Freezing one spin at a time: a lower bound for a 10-site piece of the triangular lattice in the attractive Hubbard model

The sites, with one orbital each, lie on a triangular grid:

 1   2   3   4   5
   6   7   8   9
        10

The 17 nearest-neighbour bonds are 1–2–3–4–5, 6–7–8–9, 1–6, 2–6, 2–7, 3–7, 3–8, 4–8, 4–9, 5–9, 7–10 and 8–10. The Hamiltonian is H = −t Σ hᵢⱼ + U Σ nᵢ↑nᵢ↓, where hᵢⱼ = Σσ (c†ᵢσ cⱼσ + h.c.) hops along a bond. Here t = 1 and U = −4, so energies are in units of t.

We bound E₀, the lowest energy of this finite lattice model with eight electrons, from below using only 10×10 matrices.

Bounds are rounded outwards (lower ones down, upper ones up), unless marked “about”. Gaps and percentages come from the printed numbers.

The one-electron levels are −3.769, −2.414, −1.242, −0.349, 0.414, 0.767, 1, 1.594 and 2 (twice), so eight free electrons close a shell below a gap of 0.763. Minimizing the one-body part and the interaction separately gives about −31.55. From above, the best determinant found gives −22.982 and a Lanczos vector of spin 0 over 44,100 determinants gives E₀ ≤ −24.400, a correlation energy of 1.418.

Every multiplet has a state with four electrons of each spin. Write H = H↑ + H↓, where H↑ has the up spins' one-body terms and half of the interaction. The down electrons don't move in H↑ (a Falicov–Kimball model), so its minimum is found by freezing them on four sites, lowering those by 2, and filling the lowest four levels. H↓ has the same minimum. There are 210 patterns, in 110 symmetry classes, and all were bounded in interval arithmetic in <0.01 s. These are the lowest eight and the highest two. A bond is cut if just one of its ends holds a frozen electron.

frozen on | equivalent patterns | bonds cut | moving electrons there | energy ≥
{3, 6, 9, 10} | 1 | 12 | 2.90 | −12.6262
{3, 5, 6, 10} | 2 | 11 | 2.85 | −12.5509
{3, 4, 6, 10} | 2 | 11 | 2.82 | −12.4836
{1, 3, 5, 10} | 1 | 10 | 2.80 | −12.4599
{1, 3, 4, 10} | 2 | 10 | 2.79 | −12.4399
{3, 5, 6, 8} | 2 | 12 | 2.87 | −12.3413
{1, 4, 7, 10} | 2 | 11 | 2.90 | −12.3388
{2, 3, 4, 10} | 1 | 10 | 2.72 | −12.3133
{1, 2, 6, 8} | 2 | 8 | 2.46 | −11.6253
{2, 4, 7, 8} | 1 | 12 | 2.99 | −11.6158

With {3, 6, 9, 10} frozen, the filled levels are −4.627, −3.354, −2.483 and −2.161, and the next is 0.000. No pattern cuts more than its 12 bonds. Before rounding, the filled levels add up to the table's first energy, so E₀ ≥ 2×(−12.6262) = −25.2524. That closes 88% of the distance from −31.55 to the upper bound and leaves 60% of the correlation energy.

Nothing yet makes the frozen and the moving electrons share one density, as the two spins do at Sᶻ = 0 in any multiplet. Adding Σ wᵢ(nᵢ↑ − nᵢ↓) to H↑ and subtracting it from H↓ leaves H unchanged, and keeps the halves mirror images. A moving electron now pays wᵢ and a frozen one −wᵢ. The table gives mean densities per spin and site for the pattern above, each rounded on its own, and tuned values of w, with w₁ = 0.

equivalent sites | frozen | moving | trial state | w
1, 5 | 0 | 0.14 | 0.34 | 0
2, 4 | 0 | 0.20 | 0.32 | 0.06
3 | 1 | 0.74 | 0.64 | −0.31
6, 9 | 1 | 0.67 | 0.39 | −0.12
7, 8 | 0 | 0.21 | 0.29 | −0.07
10 | 1 | 0.81 | 0.68 | −0.62

lowest patterns now | bonds cut | filled levels' sum ≥ | Σw over the pattern | energy ≥
{2, 4, 5, 7} | 11 | −12.3290 | 0.05 | −12.3790
{1, 4, 7, 10} | 11 | −13.0089 | −0.63 | −12.3789
{1, 4, 5, 7} | 11 | −12.3888 | −0.01 | −12.3788
{1, 3, 4, 7} | 11 | −12.6984 | −0.32 | −12.3784
{3, 5, 6, 8} | 12 | −12.8759 | −0.5 | −12.3759
{3, 6, 9, 10} | 12 | −13.5449 | −1.17 | −12.3749

So E₀ ≥ 2×(−12.3790) = −24.7580, and the gap shrinks by 58%, to 25% of the correlation energy. For other U and electron numbers N the same steps give:

U | N | a lowest pattern at w = 0 | bonds cut | E₀ ≥ | with tuned w | E₀ ≤ (determinant)
0.5 | 8 | {1, 5, 7, 8} | 12 | −14.887 | −14.764 | −14.718
2 | 8 | {1, 5, 7, 8} | 12 | −13.221 | −12.862 | −12.250
4 | 8 | {1, 4, 5, 7} | 11 | −11.657 | −11.374 | −9.544
8 | 8 | {1, 4, 5, 7} | 11 | −9.884 | −9.691 | −6.877
16 | 8 | {1, 2, 4, 5} | 8 | −8.490 | −8.237 | −5.040
−4 | 2 | {7} | 5 | −8.726 | −8.492 | −8.135
−4 | 4 | {4, 7} | 9 | −15.525 | −15.213 | −14.228
−4 | 6 | {1, 4, 7} | 11 | −20.738 | −20.583 | −18.812
−4 | 10 | {1, 3, 6, 9, 10} | 12 | −28.598 | −28.218 | −26.478
−4 | 12 | {1, 3, 5, 6, 9, 10} | 12 | −31.943 | −31.257 | −29.968
−4 | 14 | {1, 2, 3, 5, 6, 9, 10} | 10 | −34.500 | −33.938 | −32.811